The occupation of 1e in TiH₄ from density matrices under an energy cap

TiH₄ is a regular tetrahedron with twofold axes x, y and z. It has Ti–H = 1.69 Å. Ĥ is the Coulomb Hamiltonian of 6 electrons (20 more are frozen) in 8 orbitals: 3t₂⁶ of Hartree–Fock (RHF) in def2-TZVP, and the lowest 5 of the 6 virtual combinations closest to the MINAO space. Its rounded integrals define a finite-basis problem, not the continuum one. Energies are in mEh, with totals counted from E(RHF) = −850.602 Eh. The Fock levels are 3t₂ −454 (70% on H), 1e 87 (100% on Ti) and 4t₂ 119 (71% on Ti). Percentages are uncertified weights of orbitals on sets of like atoms and, below, of vectors in excitations i → a of the RHF determinant (only the largest are listed).

ψ is the lowest of 312 ¹A states (in D₂), and A is the occupation of 1e, the number of electrons in that shell. Operators are projected on these states. Enclose ⟨A⟩ in ψ by semidefinite programs over the 316 elements of the one- and two-electron density matrices, given the electron number N, the spin S and an upper bound U on the energy. Bounds are rounded outwards. Widths are taken from the printed bounds; other table entries, intermediate steps and diagnostics use unrounded values.

The one-electron matrix of A has the rounded eigenvalues 0 (×6), 1 (×2). Filling the unrounded ones from either end with 3 pairs gives A₋ = 0 ≤ A ≤ A₊ = 4. Every state has ⟨O†O⟩ ≥ 0 for O ~ aa (D), a†a† (Q) and a†a (G), and ⟨O†O + OO†⟩ ≥ 0 for aaa (T1) and a†aa (T2). For O ~ a†a that keep its spin and spatial symmetry, the eigenstate ψ also obeys 4 Brillouin equations ⟨[Ĥ, O]⟩ = 0 (B) and, being the lowest, stability, ⟨[O†, [Ĥ, O]]⟩ ≥ 0 (St). So ⟨A⟩ lies between the extremes of A over all density matrices that pass these tests and have ⟨Ĥ⟩ ≤ U; no gap is needed. With U = −49.91, from full CI, verified dual solutions give these intervals, whose widths are in units of 0.00325, the distance from RHF's 0 to the uncertified true 0.00325:
conditions | largest block | seconds | energy ≥ | ⟨A⟩ | width
D and occupations ≤ 2 | 12 | 0.29 | −770 | [A₋, 2.87] | 880
DQ | 12 | 0.29 | −246 | [A₋, 2.19] | 670
DQG | 16 | 0.58 | −53.3 | [A₋, 0.051] | 16
DQG + B | 16 | 0.40 | −53.3 | [A₋, 0.051] | 16
DQG + T1 + T2 | 128 | 9.0 | −50.30 | [0.0006, 0.0106] | 3.1
DQG + T1 + T2 + B | 128 | 9.0 | −50.30 | [0.0006, 0.0106] | 3.1

B removes under 3% of the DQG width. It cannot raise the energy bound, since the relaxed set is closed under orbital rotations. T1 and T2 take the distance from that bound to U from 3.39 to 0.39, for which a square-root law predicts a width of 0.051×√(0.39/3.39) ≈ 0.017; it is 0.01. Keeping occupations between 0 and 2, DQG + B gives [A₋, 0.19] without D, [A₋, 0.13] without Q and [A₋, 2.19] without G.

On states of this N and S, with the squares O†O sorted by O's spin, the DQG certificate reads, with rounded multipliers, 0.051 − A ⪰ 0.00903(U − Ĥ) + squares, whose mean in ψ includes 41% from singlet G, 24% from triplet D and 13% from singlet D. DQG's extreme one-electron density matrices (uncertified) differ most in:
element | of A | at the minimum | in ψ | at the maximum
1e (one orbital) | 1 | 0.000 | 0.002 | 0.025
3t₂ (one orbital) | 0 | 1.945 | 1.955 | 1.932
3t₂–4t₂ | 0 | 0.039 | 0.034 | 0.034
4t₂ (one orbital) | 0 | 0.055 | 0.044 | 0.051
The minimum has |⟨[Ĥ, O]⟩| = 0.14 for the rotation of 3t₂ into 4t₂, and a violated doublet T2 condition, led by a†(4t₂) a(3t₂) a(4t₂). The maximum has a violated doublet T2 condition, led by a†(3t₂) a(3t₂) a(1e).

Looser caps give these intervals, beside the extremes over genuine states under the same cap:
cap U | all ¹A states (uncertified) | DQG | DQG + B | DQG + B + St
none | – | [A₋, A₊] | [A₋, A₊] | [A₋, A₊]
0 (RHF) | [0.00, 0.33] | [A₋, 0.43] | [A₋, 0.43] | [A₋, 0.43]
−46.0 (CISD) | [0.000, 0.036] | [A₋, 0.084] | [A₋, 0.084] | [A₋, 0.084]
−49.91 (full CI) | [0.00280, 0.00375] | [A₋, 0.051] | [A₋, 0.051] | [A₋, 0.051]